What an optimal P, Q and G certificate looks like

Example 1: H₂N···F···H with F 1.32 Å from N and 3.06 Å from H5 (doublet), in cc-pVDZ

The reacting complex H₂N···F···H, with F 1.32 Å from N and 3.06 Å from H5, in a straight line. Its nuclei are fixed at these points, in Å:
F 0.499 0.027 0
N −0.819 0.098 0
H3 −1.153 −0.398 0.817
H4 −1.153 −0.398 −0.817
H5 3.554 −0.135 0
We keep 15 electrons in 41 localized ROHF/cc-pVDZ orbitals of the doublet, and freeze 4 core electrons. Filled in Hartree–Fock: 1 = s(F), 2 = pz(F), 3 = p(F), 4 = σ(F–N), 5 = sp(N), 6 = σ(N–H3), 7 = σ(N–H4). Half filled: 8 = s(H5). Empty: 9 = σ*(F–N), 10 = σ*(N–H3), 11 = σ*(N–H4). Outer (empty, and beyond the valence shells): 12–20 = s, px, py, pz, dxy, dyz, dz², dxz, dx²−y² on F; 21–29 = s, px, py, pz, dxy, dyz, dz², dxz, dx²−y² on N; 30–33 = s, px, py, pz on H3; 34–37 = s, px, py, pz on H4; 38–41 = s, px, py, pz on H5.

H is the Hamiltonian in these orbitals, defined by its integrals rounded to doubles, and E₀ is its lowest doublet energy, in this finite basis and not the continuum. Energies are in millihartree, measured from the Hartree–Fock energy, rounded to −155.46794 hartree. Hartree–Fock means the solution that our iterations reach, which need not be the lowest. Bounds are proved, rounding errors included, and other numbers are only computed. The bounds are rounded outwards, and the windows between them come from the printed numbers. A solve can stop short of its optimum, usually by under 0.1 millihartree, so two solves of the same program can differ slightly.

A lower bound L comes from a semidefinite program that writes H − L as a sum of squares, plus terms that vanish at this electron number and spin. The P, Q and G conditions supply the squares O†O in which O is a sum of terms a_p a_q (P), of terms a†_p a†_q (Q), or of terms a†_p a_q and a constant (G). We take the state with S_z = S.

An upper bound comes from a trial state, for which we try two or more choices of orbitals and starting point, suggested by a rough solve of a larger program that also has squares of cubic operators, and keep the most promising. Apart from the bound, we compute the state's second-order perturbation correction, from a random sample of its terms if there are too many to sum.

A selected-CI trial state of about 2 million determinants in localized orbitals gives E₀ ≤ −377.7, and second-order perturbation theory would lower its energy by 4.3. P, Q and G give E₀ ≥ −479.1, so the window between the bounds is 101.4 wide.

Each condition splits into blocks by the spin of O. Orbitals are numbered as above, with their spins. Every term of G has its Hartree–Fock mean subtracted. A block's weight is the sum of its squared coefficients, its rank counts its orthogonal squares that weigh over 1 millihartree, and its slack is the mean of its squares in the trial state. The slacks add up to the window, apart from rounding.
block | rank | weight | slack
same-spin P | 828 | 94000 | 10.13
opposite-spin P | 973 | 110000 | 22.53
same-spin Q | 4 | 230 | 0.81
opposite-spin Q | 21 | 2700 | 5.18
spin-conserving G | 438 | 100000 | 50.38
spin-flip G | 334 | 31000 | 12.29

Let Z be a block's Gram matrix, so that its squares sum to Σ Z_AB A†B over its terms A and B. A term's weight is Z_AA. Completing the square on A splits off Z_AA O†O, with O = Σ_B (Z_AB/Z_AA) B. The bound is tight only if O nearly annihilates the ground state. If Hartree–Fock dominates that state, O is built mostly of terms that annihilate Hartree–Fock, and uses the other terms X to cancel what correlation leaves. If X is nearly orthogonal to the rest of those, its best coefficient is about −Σ_B c_B ⟨X†B⟩/⟨X†X⟩, where the c_B are the coefficients of the terms that annihilate Hartree–Fock. Below, means are in the trial state, in thousandths.

Same-spin P. Here are some of its heaviest terms.
term | orbitals | weight
a39↑ a8↑ | outer px(H5) and s(H5) | 1200
a41↑ a8↑ | outer pz(H5) and s(H5) | 900
a40↑ a8↑ | outer py(H5) and s(H5) | 880
a18↑ a2↑ | outer dz²(F) and pz(F) | 770
a18↓ a2↓ | outer dz²(F) and pz(F) | 760
a33↓ a6↓ | outer pz(H3) and σ(N–H3) | 760
a16↑ a3↑ | outer dxy(F) and p(F) | 720
a16↓ a3↓ | outer dxy(F) and p(F) | 710

Complete the square on a39↑ a8↑. Its largest terms are these.
term B | orbitals | coefficient | ⟨B†B⟩
a39↑ a8↑ | outer px(H5) and s(H5) | 1.00 | 0.0012
a39↑ a38↑ | outer px(H5) and outer s(H5) | −0.11 | under 0.001
a38↑ a8↑ | outer s(H5) and s(H5) | 0.04 | 0.039
With only the terms that annihilate Hartree–Fock, ⟨O†O⟩ would be 0.00. With all its terms it is 0.00.

Complete the square on a16↑ a3↑. Its largest terms are these.
term B | orbitals | coefficient | ⟨B†B⟩
a16↑ a3↑ | outer dxy(F) and p(F) | 1.00 | 0.58
a20↑ a4↑ | outer dx²−y²(F) and σ(F–N) | 0.45 | 0.91
a20↑ a1↑ | outer dx²−y²(F) and s(F) | −0.26 | 1.1
a18↑ a4↑ | outer dz²(F) and σ(F–N) | 0.18 | 1.3
a12↑ a1↑ | outer s(F) and s(F) | −0.11 | 0.74
a13↑ a1↑ | outer px(F) and s(F) | −0.10 | 1.7
a12↑ a4↑ | outer s(F) and σ(F–N) | 0.09 | 2.8
With only the terms that annihilate Hartree–Fock, ⟨O†O⟩ would be 0.28. With all its terms it is 0.28.

Opposite-spin P. Here are some of its heaviest terms.
term | orbitals | weight
a40↑ a40↓ | outer py(H5) | 1300
a39↑ a39↓ | outer px(H5) | 1100
a38↑ a38↓ | outer s(H5) | 660
a18↑ a18↓ | outer dz²(F) | 650
a17↑ a17↓ | outer dyz(F) | 650
a38↑ a39↓ | outer s(H5) and outer px(H5) | 550
a38↑ a41↓ | outer s(H5) and outer pz(H5) | 550
a38↑ a8↓ | outer s(H5) and s(H5) | 550

Complete the square on a40↑ a40↓. Its largest terms are these.
term B | orbitals | coefficient | ⟨B†B⟩
a40↑ a40↓ | outer py(H5) | 1.00 | under 0.001
a41↑ a41↓ | outer pz(H5) | 0.15 | under 0.001
a8↑ a38↓ | s(H5) and outer s(H5) | −0.13 | 0.041
a39↑ a39↓ | outer px(H5) | 0.11 | under 0.001
a8↑ a8↓ | s(H5) | 0.10 | 0.018
a38↑ a8↓ | outer s(H5) and s(H5) | −0.09 | under 0.001
With only the terms that annihilate Hartree–Fock, ⟨O†O⟩ would be 0.00. With all its terms it is 0.00.

Complete the square on a39↑ a39↓. Its largest terms are these.
term B | orbitals | coefficient | ⟨B†B⟩
a39↑ a39↓ | outer px(H5) | 1.00 | under 0.001
a8↑ a38↓ | s(H5) and outer s(H5) | −0.19 | 0.041
a41↑ a41↓ | outer pz(H5) | 0.14 | under 0.001
a40↑ a40↓ | outer py(H5) | 0.14 | under 0.001
a38↑ a8↓ | outer s(H5) and s(H5) | −0.14 | under 0.001
a8↑ a8↓ | s(H5) | 0.12 | 0.018
a38↑ a38↓ | outer s(H5) | 0.10 | under 0.001
With only the terms that annihilate Hartree–Fock, ⟨O†O⟩ would be 0.00. With all its terms it is 0.00.

Same-spin Q. Here are some of its heaviest terms.
term | orbitals | weight
a†9↑ a†4↑ | σ*(F–N) and σ(F–N) | 71
a†9↓ a†4↓ | σ*(F–N) and σ(F–N) | 66
a†3↑ a†2↑ | p(F) and pz(F) | 28
a†3↓ a†2↓ | p(F) and pz(F) | 25

Complete the square on a†9↑ a†4↑. The largest term of O that doesn't annihilate Hartree–Fock is X = a†13↑ a†9↑, for outer px(F) and σ*(F–N), with ⟨X†X⟩ = 975. The largest that do are these.
term B | orbitals | coefficient | ⟨B†B⟩ | ⟨X†B⟩
a†9↑ a†4↑ | σ*(F–N) and σ(F–N) | 1.00 | 6.5 | 9
a†10↑ a†6↑ | σ*(N–H3) and σ(N–H3) | −0.21 | 7.3 | 0
a†11↑ a†7↑ | σ*(N–H4) and σ(N–H4) | −0.21 | 7.3 | 0
a†13↑ a†4↑ | outer px(F) and σ(F–N) | 0.17 | 19.8 | 10
a†12↑ a†1↑ | outer s(F) and s(F) | −0.14 | 5.5 | 0
a†20↑ a†1↑ | outer dx²−y²(F) and s(F) | 0.13 | 7.6 | 0
These suggest −(1.00·9 + 0.17·10)/975 = −0.011 for the coefficient of X, and the certificate has −0.013.
With only the terms that annihilate Hartree–Fock, ⟨O†O⟩ would be 5.9. With all its terms it is 5.8.

Opposite-spin Q. Here are some of its heaviest terms.
term | orbitals | weight
a†1↑ a†1↓ | s(F) | 350
a†4↑ a†4↓ | σ(F–N) | 260
a†6↑ a†6↓ | σ(N–H3) | 230
a†3↑ a†3↓ | p(F) | 200
a†2↑ a†2↓ | pz(F) | 200
a†5↑ a†5↓ | sp(N) | 150
a†1↑ a†3↓ | s(F) and p(F) | 110
a†1↑ a†2↓ | s(F) and pz(F) | 110

Complete the square on a†1↑ a†1↓. The largest term of O that doesn't annihilate Hartree–Fock is X = a†9↑ a†9↓, for σ*(F–N), with ⟨X†X⟩ = 967. The largest that do are these.
term B | orbitals | coefficient | ⟨B†B⟩ | ⟨X†B⟩
a†1↑ a†1↓ | s(F) | 1.00 | 2.4 | −18
a†2↑ a†2↓ | pz(F) | 0.40 | 3.7 | −16
a†3↑ a†3↓ | p(F) | 0.39 | 3.6 | −16
a†4↑ a†4↓ | σ(F–N) | 0.18 | 10.1 | −88
a†9↑ a†4↓ | σ*(F–N) and σ(F–N) | 0.09 | 11.4 | 11
a†4↑ a†9↓ | σ(F–N) and σ*(F–N) | 0.08 | 11.4 | 11
These suggest −(−1.00·18 − 0.40·16 − 0.39·16 − 0.18·88 + 0.09·11 + 0.08·11)/967 = 0.046 for the coefficient of X, and the certificate has 0.056.
With only the terms that annihilate Hartree–Fock, ⟨O†O⟩ would be 7.9. With all its terms it is 3.1.

Spin-conserving G. Here are some of its heaviest terms.
term | orbitals | weight
a†8↑ a39↑ | outer px(H5) → s(H5) | 1200
a†8↑ a41↑ | outer pz(H5) → s(H5) | 1000
a†8↑ a40↑ | outer py(H5) → s(H5) | 990
a†2↑ a18↑ | outer dz²(F) → pz(F) | 840
a†2↓ a18↓ | outer dz²(F) → pz(F) | 830
a†6↓ a33↓ | outer pz(H3) → σ(N–H3) | 810
a†7↑ a37↑ | outer pz(H4) → σ(N–H4) | 800
a†3↑ a16↑ | outer dxy(F) → p(F) | 750

Complete the square on a†8↑ a39↑. Its largest terms are these.
term B | orbitals | coefficient | ⟨B†B⟩
a†8↑ a39↑ | outer px(H5) → s(H5) | 1.00 | 0.012
a†8↓ a39↓ | outer px(H5) → s(H5) | 0.15 | 0.0012
a†39↓ a38↓ | outer s(H5) → outer px(H5) | 0.11 | 0.041
a†8↑ a38↑ | outer s(H5) → s(H5) | 0.07 | under 0.001
a†1↑ a38↑ | outer s(H5) → s(F) | 0.06 | 0.017
a†38↓ a39↓ | outer px(H5) → outer s(H5) | −0.05 | 0.0012
With only the terms that annihilate Hartree–Fock, ⟨O†O⟩ would be 0.02. With all its terms it is 0.01.

Complete the square on a†2↓ a18↓. The largest term of O that doesn't annihilate Hartree–Fock is X = a†18↑ a2↑, for pz(F) → outer dz²(F), with ⟨X†X⟩ = 989. The largest that do are these.
term B | orbitals | coefficient | ⟨B†B⟩ | ⟨X†B⟩
a†2↓ a18↓ | outer dz²(F) → pz(F) | 1.00 | 1.1 | −19
a†3↓ a17↓ | outer dyz(F) → p(F) | 0.87 | 0.88 | −11
a†2↑ a18↑ | outer dz²(F) → pz(F) | 0.62 | 1.1 | 0
a†4↓ a19↓ | outer dxz(F) → σ(F–N) | −0.58 | 0.51 | 7
a†3↑ a17↑ | outer dyz(F) → p(F) | 0.53 | 0.88 | −14
a†4↑ a19↑ | outer dxz(F) → σ(F–N) | −0.37 | 0.51 | 9
a†1↓ a19↓ | outer dxz(F) → s(F) | 0.31 | 0.32 | −4
These suggest −(−1.00·19 − 0.87·11 − 0.58·7 − 0.53·14 − 0.37·9 − 0.31·4)/989 = 0.045 for the coefficient of X, and the certificate has 0.060.
With only the terms that annihilate Hartree–Fock, ⟨O†O⟩ would be 12.7. With all its terms it is 1.1.

Spin-flip G. Here are some of its heaviest terms.
term | orbitals | weight
a†39↑ a39↓ | outer px(H5) | 710
a†41↑ a41↓ | outer pz(H5) | 640
a†40↑ a40↓ | outer py(H5) | 620
a†7↑ a37↓ | outer pz(H4) → σ(N–H4) | 380
a†7↓ a37↑ | outer pz(H4) → σ(N–H4) | 370
a†2↑ a18↓ | outer dz²(F) → pz(F) | 320
a†2↓ a18↑ | outer dz²(F) → pz(F) | 320
a†6↑ a32↓ | outer py(H3) → σ(N–H3) | 300

Complete the square on a†39↑ a39↓. Its largest terms are these.
term B | orbitals | coefficient | ⟨B†B⟩
a†39↑ a39↓ | outer px(H5) | 1.00 | 0.0012
a†41↑ a41↓ | outer pz(H5) | 0.31 | under 0.001
a†40↑ a40↓ | outer py(H5) | 0.30 | under 0.001
a†38↑ a39↓ | outer px(H5) → outer s(H5) | 0.09 | 0.0012
a†39↑ a38↓ | outer s(H5) → outer px(H5) | 0.05 | 0.041
With only the terms that annihilate Hartree–Fock, ⟨O†O⟩ would be 0.02. With all its terms it is 0.02.

Complete the square on a†7↑ a37↓. The largest term of O that doesn't annihilate Hartree–Fock is X = a†37↑ a7↓, for σ(N–H4) → outer pz(H4), with ⟨X†X⟩ = 983. The largest that do are these.
term B | orbitals | coefficient | ⟨B†B⟩ | ⟨X†B⟩
a†7↑ a37↓ | outer pz(H4) → σ(N–H4) | 1.00 | 0.34 | 13
a†5↑ a37↓ | outer pz(H4) → sp(N) | −0.19 | 0.057 | −2
a†7↑ a36↓ | outer py(H4) → σ(N–H4) | 0.15 | 0.50 | −3
a†7↑ a35↓ | outer px(H4) → σ(N–H4) | 0.15 | 0.53 | −1
a†4↑ a37↓ | outer pz(H4) → σ(F–N) | −0.10 | 0.025 | −1
a†11↑ a37↓ | outer pz(H4) → σ*(N–H4) | 0.09 | 0.50 | 0
a†6↑ a26↓ | outer dyz(N) → σ(N–H3) | 0.08 | 0.37 | 0
These suggest −(1.00·13 + 0.19·2 − 0.15·3 − 0.15·1 + 0.10·1)/983 = −0.013 for the coefficient of X, and the certificate has −0.016.
With only the terms that annihilate Hartree–Fock, ⟨O†O⟩ would be 0.36. With all its terms it is 0.07.

Example 2: NiNH⁻ (quartet), in 6-31G

The definitions and methods carry over from above, with every symbol now referring to this example.

NiNH⁻. Its nuclei are fixed at these points, in Å:
Ni 0 0 0.393
N 0 0 −1.247
H 0 0 −2.267
We keep 17 electrons in 28 localized ROHF/6-31G orbitals of the quartet, and freeze 20 core electrons. Filled in Hartree–Fock: 1 = dyz(Ni), 2 = dxy(Ni), 3 = dxz(Ni), 4 = s(Ni), 5 = sp(N), 6 = p(N), 7 = σ(N–H). Half filled: 8 = dx²−y²(Ni), 9 = dz²(Ni), 10 = p′(N). Empty: 11 = σ*(N–H). Outer (empty, and beyond the valence shells): 12–23 = s, px, py, pz, px′, py′, pz′, dxy, dyz, dz², dxz, dx²−y² on Ni; 24–27 = s, px, py, pz on N; 28 = s on H.

H is the Hamiltonian in these orbitals, defined by its integrals rounded to doubles, and E₀ is its lowest quartet energy, in this finite basis and not the continuum. Energies are in millihartree, measured from the Hartree–Fock energy, rounded to −1561.51360 hartree.

A selected-CI trial state of about 1 million determinants in natural orbitals gives E₀ ≤ −296.6, and second-order perturbation theory would lower its energy by 13.6. P, Q and G give E₀ ≥ −437.6, so the window between the bounds is 141.0 wide.

block | rank | weight | slack
same-spin P | 303 | 24000 | 9.52
opposite-spin P | 342 | 27000 | 18.30
same-spin Q | 25 | 600 | 3.89
opposite-spin Q | 44 | 2200 | 9.04
spin-conserving G | 269 | 34000 | 88.01
spin-flip G | 219 | 9200 | 12.08

Same-spin P. Here are some of its heaviest terms.
term | orbitals | weight
a19↑ a2↑ | outer dxy(Ni) and dxy(Ni) | 560
a23↑ a8↑ | outer dx²−y²(Ni) and dx²−y²(Ni) | 560
a22↑ a3↑ | outer dxz(Ni) and dxz(Ni) | 510
a20↑ a1↑ | outer dyz(Ni) and dyz(Ni) | 490
a21↑ a9↑ | outer dz²(Ni) and dz²(Ni) | 460
a19↓ a2↓ | outer dxy(Ni) and dxy(Ni) | 410
a23↓ a8↓ | outer dx²−y²(Ni) and dx²−y²(Ni) | 410
a21↓ a9↓ | outer dz²(Ni) and dz²(Ni) | 370

Complete the square on a19↑ a2↑. Its largest terms are these.
term B | orbitals | coefficient | ⟨B†B⟩
a19↑ a2↑ | outer dxy(Ni) and dxy(Ni) | 1.00 | 0.18
a21↑ a9↑ | outer dz²(Ni) and dz²(Ni) | 0.27 | 1.5
a22↑ a3↑ | outer dxz(Ni) and dxz(Ni) | 0.24 | 0.50
a20↑ a1↑ | outer dyz(Ni) and dyz(Ni) | 0.24 | 0.63
a23↑ a8↑ | outer dx²−y²(Ni) and dx²−y²(Ni) | 0.11 | 0.32
With only the terms that annihilate Hartree–Fock, ⟨O†O⟩ would be 0.21. With all its terms it is 0.18.

Complete the square on a21↓ a9↓. Its largest terms are these.
term B | orbitals | coefficient | ⟨B†B⟩
a21↓ a9↓ | outer dz²(Ni) and dz²(Ni) | 1.00 | 0.29
a21↓ a5↓ | outer dz²(Ni) and sp(N) | 0.33 | 3.7
a19↓ a2↓ | outer dxy(Ni) and dxy(Ni) | 0.32 | 0.0095
a23↓ a8↓ | outer dx²−y²(Ni) and dx²−y²(Ni) | 0.32 | 0.19
a21↓ a4↓ | outer dz²(Ni) and s(Ni) | −0.31 | 0.66
a21↓ a7↓ | outer dz²(Ni) and σ(N–H) | −0.11 | 4.3
a15↓ a9↓ | outer pz(Ni) and dz²(Ni) | −0.11 | 3.2
a15↓ a5↓ | outer pz(Ni) and sp(N) | −0.08 | 8.8
With only the terms that annihilate Hartree–Fock, ⟨O†O⟩ would be 0.18. With all its terms it is 0.18.

Opposite-spin P. Here are some of its heaviest terms.
term | orbitals | weight
a28↑ a28↓ | outer s(H) | 330
a3↑ a22↓ | dxz(Ni) and outer dxz(Ni) | 290
a1↑ a20↓ | dyz(Ni) and outer dyz(Ni) | 280
a9↑ a21↓ | dz²(Ni) and outer dz²(Ni) | 270
a21↑ a21↓ | outer dz²(Ni) | 230
a7↑ a28↓ | σ(N–H) and outer s(H) | 220
a28↑ a7↓ | outer s(H) and σ(N–H) | 220
a19↑ a2↓ | outer dxy(Ni) and dxy(Ni) | 210

Complete the square on a28↑ a28↓. The largest term of O that doesn't annihilate Hartree–Fock is X = a7↑ a7↓, for σ(N–H), with ⟨X†X⟩ = 974. The largest that do are these.
term B | orbitals | coefficient | ⟨B†B⟩ | ⟨X†B⟩
a28↑ a28↓ | outer s(H) | 1.00 | 0.56 | −21
a11↑ a11↓ | σ*(N–H) | 0.38 | 7.4 | −79
a7↑ a28↓ | σ(N–H) and outer s(H) | −0.32 | 0.63 | 6
a28↑ a7↓ | outer s(H) and σ(N–H) | −0.28 | 0.63 | 7
a11↑ a28↓ | σ*(N–H) and outer s(H) | 0.28 | 0.059 | −5
a28↑ a11↓ | outer s(H) and σ*(N–H) | 0.25 | 0.049 | −5
These suggest −(−1.00·21 − 0.38·79 − 0.32·6 − 0.28·7 − 0.28·5 − 0.25·5)/974 = 0.059 for the coefficient of X, and the certificate has 0.082.
With only the terms that annihilate Hartree–Fock, ⟨O†O⟩ would be 3.7. With all its terms it is 0.90.

Complete the square on a21↑ a21↓. The largest term of O that doesn't annihilate Hartree–Fock is X = a4↑ a4↓, for s(Ni), with ⟨X†X⟩ = 377. The largest that do are these.
term B | orbitals | coefficient | ⟨B†B⟩ | ⟨X†B⟩
a21↑ a21↓ | outer dz²(Ni) | 1.00 | 0.63 | −2
a20↑ a20↓ | outer dyz(Ni) | 0.20 | 0.41 | −1
a22↑ a22↓ | outer dxz(Ni) | 0.20 | 0.89 | −1
a23↑ a23↓ | outer dx²−y²(Ni) | 0.15 | 1.1 | −1
a19↑ a19↓ | outer dxy(Ni) | 0.15 | 0.13 | −1
a12↑ a21↓ | outer s(Ni) and outer dz²(Ni) | −0.12 | 0.041 | 1
a21↑ a12↓ | outer dz²(Ni) and outer s(Ni) | −0.12 | 0.036 | −1
a15↑ a15↓ | outer pz(Ni) | 0.10 | 1.1 | −13
These suggest −(−1.00·2 − 0.20·1 − 0.20·1 − 0.15·1 − 0.15·1 − 0.12·1 + 0.12·1 − 0.10·13)/377 = 0.011 for the coefficient of X, and the certificate has 0.044.
With only the terms that annihilate Hartree–Fock, ⟨O†O⟩ would be 2.1. With all its terms it is 2.8.

Same-spin Q. Here are some of its heaviest terms.
term | orbitals | weight
a†8↓ a†2↓ | dx²−y²(Ni) and dxy(Ni) | 66
a†8↑ a†2↑ | dx²−y²(Ni) and dxy(Ni) | 65
a†9↑ a†3↑ | dz²(Ni) and dxz(Ni) | 26
a†9↑ a†1↑ | dz²(Ni) and dyz(Ni) | 21
a†11↑ a†7↑ | σ*(N–H) and σ(N–H) | 20
a†9↓ a†3↓ | dz²(Ni) and dxz(Ni) | 20
a†10↓ a†1↓ | p′(N) and dyz(Ni) | 18
a†6↓ a†3↓ | p(N) and dxz(Ni) | 18

Complete the square on a†8↓ a†2↓. The largest term of O that doesn't annihilate Hartree–Fock is X = a†14↓ a†13↓, for outer py(Ni) and outer px(Ni), with ⟨X†X⟩ = 941. The largest that do are these.
term B | orbitals | coefficient | ⟨B†B⟩ | ⟨X†B⟩
a†8↓ a†2↓ | dx²−y²(Ni) and dxy(Ni) | 1.00 | 6.3 | 0
a†3↓ a†1↓ | dxz(Ni) and dyz(Ni) | 0.36 | 4.8 | 3
a†9↓ a†2↓ | dz²(Ni) and dxy(Ni) | −0.06 | 323.0 | 0
a†10↓ a†3↓ | p′(N) and dxz(Ni) | −0.06 | 19.0 | 3
These suggest −(0.36·3 − 0.06·3)/941 = −0.001 for the coefficient of X, and the certificate has −0.017.
With only the terms that annihilate Hartree–Fock, ⟨O†O⟩ would be 7.3. With all its terms it is 7.5.

Opposite-spin Q. Here are some of its heaviest terms.
term | orbitals | weight
a†5↑ a†5↓ | sp(N) | 170
a†7↑ a†7↓ | σ(N–H) | 140
a†2↑ a†2↓ | dxy(Ni) | 120
a†1↑ a†1↓ | dyz(Ni) | 78
a†3↑ a†3↓ | dxz(Ni) | 78
a†2↑ a†8↓ | dxy(Ni) and dx²−y²(Ni) | 78
a†6↑ a†6↓ | p(N) | 64
a†10↑ a†10↓ | p′(N) | 59

Complete the square on a†5↑ a†5↓. The largest term of O that doesn't annihilate Hartree–Fock is X = a†11↑ a†11↓, for σ*(N–H), with ⟨X†X⟩ = 981. The largest that do are these.
term B | orbitals | coefficient | ⟨B†B⟩ | ⟨X†B⟩
a†5↑ a†5↓ | sp(N) | 1.00 | 3.3 | −12
a†6↑ a†6↓ | p(N) | 0.35 | 9.5 | −10
a†10↑ a†10↓ | p′(N) | 0.35 | 21.6 | −5
a†7↑ a†7↓ | σ(N–H) | 0.28 | 7.9 | −79
a†5↑ a†4↓ | sp(N) and s(Ni) | 0.21 | 11.7 | −6
These suggest −(−1.00·12 − 0.35·10 − 0.35·5 − 0.28·79 − 0.21·6)/981 = 0.041 for the coefficient of X, and the certificate has 0.065.
With only the terms that annihilate Hartree–Fock, ⟨O†O⟩ would be 7.3. With all its terms it is 9.1.

Spin-conserving G. Here are some of its heaviest terms.
term | orbitals | weight
a†2↑ a19↑ | outer dxy(Ni) → dxy(Ni) | 620
a†8↑ a23↑ | outer dx²−y²(Ni) → dx²−y²(Ni) | 620
a†3↑ a22↑ | outer dxz(Ni) → dxz(Ni) | 600
a†1↑ a20↑ | outer dyz(Ni) → dyz(Ni) | 580
a†9↑ a21↑ | outer dz²(Ni) → dz²(Ni) | 570
a†2↓ a19↓ | outer dxy(Ni) → dxy(Ni) | 450
a†8↓ a23↓ | outer dx²−y²(Ni) → dx²−y²(Ni) | 450
a†7↓ a7↓ | σ(N–H) | 430

Complete the square on a†2↑ a19↑. The largest term of O that doesn't annihilate Hartree–Fock is X = a†19↓ a2↓, for dxy(Ni) → outer dxy(Ni), with ⟨X†X⟩ = 88. The largest that do are these.
term B | orbitals | coefficient | ⟨B†B⟩ | ⟨X†B⟩
a†2↑ a19↑ | outer dxy(Ni) → dxy(Ni) | 1.00 | 4.5 | −3
a†2↓ a19↓ | outer dxy(Ni) → dxy(Ni) | 0.69 | 0.57 | 0
a†8↑ a23↑ | outer dx²−y²(Ni) → dx²−y²(Ni) | 0.62 | 4.6 | −2
a†3↑ a22↑ | outer dxz(Ni) → dxz(Ni) | 0.50 | 4.5 | −2
a†1↑ a20↑ | outer dyz(Ni) → dyz(Ni) | 0.49 | 4.3 | −2
a†9↑ a21↑ | outer dz²(Ni) → dz²(Ni) | 0.46 | 5.1 | −2
a†8↓ a23↓ | outer dx²−y²(Ni) → dx²−y²(Ni) | 0.43 | 5.0 | −2
a†3↓ a22↓ | outer dxz(Ni) → dxz(Ni) | 0.37 | 4.5 | 0
These suggest −(−1.00·3 − 0.62·2 − 0.50·2 − 0.49·2 − 0.46·2 − 0.43·2)/88 = 0.091 for the coefficient of X, and the certificate has 0.134.
With only the terms that annihilate Hartree–Fock, ⟨O†O⟩ would be 56.7. With all its terms it is 9.8.

Complete the square on a†9↑ a21↑. The largest term of O that doesn't annihilate Hartree–Fock is X = a†22↓ a3↓, for dxz(Ni) → outer dxz(Ni), with ⟨X†X⟩ = 909. The largest that do are these.
term B | orbitals | coefficient | ⟨B†B⟩ | ⟨X†B⟩
a†9↑ a21↑ | outer dz²(Ni) → dz²(Ni) | 1.00 | 5.1 | −20
a†9↓ a21↓ | outer dz²(Ni) → dz²(Ni) | 0.63 | 4.1 | −12
a†3↑ a22↑ | outer dxz(Ni) → dxz(Ni) | 0.61 | 4.5 | −27
a†1↑ a20↑ | outer dyz(Ni) → dyz(Ni) | 0.59 | 4.3 | −20
a†2↑ a19↑ | outer dxy(Ni) → dxy(Ni) | 0.50 | 4.5 | −21
a†8↑ a23↑ | outer dx²−y²(Ni) → dx²−y²(Ni) | 0.50 | 4.6 | −20
These suggest −(−1.00·20 − 0.63·12 − 0.61·27 − 0.59·20 − 0.50·21 − 0.50·20)/909 = 0.084 for the coefficient of X, and the certificate has 0.142.
With only the terms that annihilate Hartree–Fock, ⟨O†O⟩ would be 67.2. With all its terms it is 10.0.

Spin-flip G. Here are some of its heaviest terms.
term | orbitals | weight
a†2↑ a19↓ | outer dxy(Ni) → dxy(Ni) | 220
a†7↑ a28↓ | outer s(H) → σ(N–H) | 210
a†7↓ a28↑ | outer s(H) → σ(N–H) | 210
a†3↑ a22↓ | outer dxz(Ni) → dxz(Ni) | 200
a†1↑ a20↓ | outer dyz(Ni) → dyz(Ni) | 200
a†9↑ a21↓ | outer dz²(Ni) → dz²(Ni) | 190
a†7↓ a11↑ | σ*(N–H) → σ(N–H) | 150
a†7↑ a11↓ | σ*(N–H) → σ(N–H) | 120

Complete the square on a†2↑ a19↓. The largest term of O that doesn't annihilate Hartree–Fock is X = a†19↑ a2↓, for dxy(Ni) → outer dxy(Ni), with ⟨X†X⟩ = 88. The largest that do are these.
term B | orbitals | coefficient | ⟨B†B⟩ | ⟨X†B⟩
a†2↑ a19↓ | outer dxy(Ni) → dxy(Ni) | 1.00 | 0.17 | 3
a†8↑ a23↓ | outer dx²−y²(Ni) → dx²−y²(Ni) | 0.65 | 1.1 | 0
a†3↑ a22↓ | outer dxz(Ni) → dxz(Ni) | 0.38 | 1.0 | 0
a†1↑ a20↓ | outer dyz(Ni) → dyz(Ni) | 0.37 | 0.48 | 0
a†9↑ a21↓ | outer dz²(Ni) → dz²(Ni) | 0.37 | 0.77 | 0
a†9↑ a15↓ | outer pz(Ni) → dz²(Ni) | −0.08 | 0.43 | 0
a†5↑ a21↓ | outer dz²(Ni) → sp(N) | 0.08 | 0.12 | 0
a†10↑ a20↓ | outer dyz(Ni) → p′(N) | 0.07 | 0.12 | 0
These suggest −(1.00·3)/88 = −0.034 for the coefficient of X, and the certificate has −0.062.
With only the terms that annihilate Hartree–Fock, ⟨O†O⟩ would be 1.4. With all its terms it is 1.1.

Complete the square on a†7↓ a28↑. The largest term of O that doesn't annihilate Hartree–Fock is X = a†11↓ a7↑, for σ(N–H) → σ*(N–H), with ⟨X†X⟩ = 980. The largest that do are these.
term B | orbitals | coefficient | ⟨B†B⟩ | ⟨X†B⟩
a†7↓ a28↑ | outer s(H) → σ(N–H) | 1.00 | 0.68 | 5
a†7↓ a11↑ | σ*(N–H) → σ(N–H) | 0.48 | 8.0 | 79
a†7↓ a27↑ | outer pz(N) → σ(N–H) | −0.33 | 0.31 | 5
a†7↓ a15↑ | outer pz(Ni) → σ(N–H) | −0.22 | 0.66 | 1
a†7↓ a12↑ | outer s(Ni) → σ(N–H) | −0.21 | 0.23 | 2
a†28↓ a28↑ | outer s(H) | −0.18 | 0.75 | 0
a†7↓ a21↑ | outer dz²(Ni) → σ(N–H) | 0.13 | 0.12 | 1
a†28↓ a27↑ | outer pz(N) → outer s(H) | 0.12 | 2.7 | 0
These suggest −(1.00·5 + 0.48·79 − 0.33·5 − 0.22·1 − 0.21·2 + 0.13·1)/980 = −0.042 for the coefficient of X, and the certificate has −0.051.
With only the terms that annihilate Hartree–Fock, ⟨O†O⟩ would be 2.8. With all its terms it is 0.70.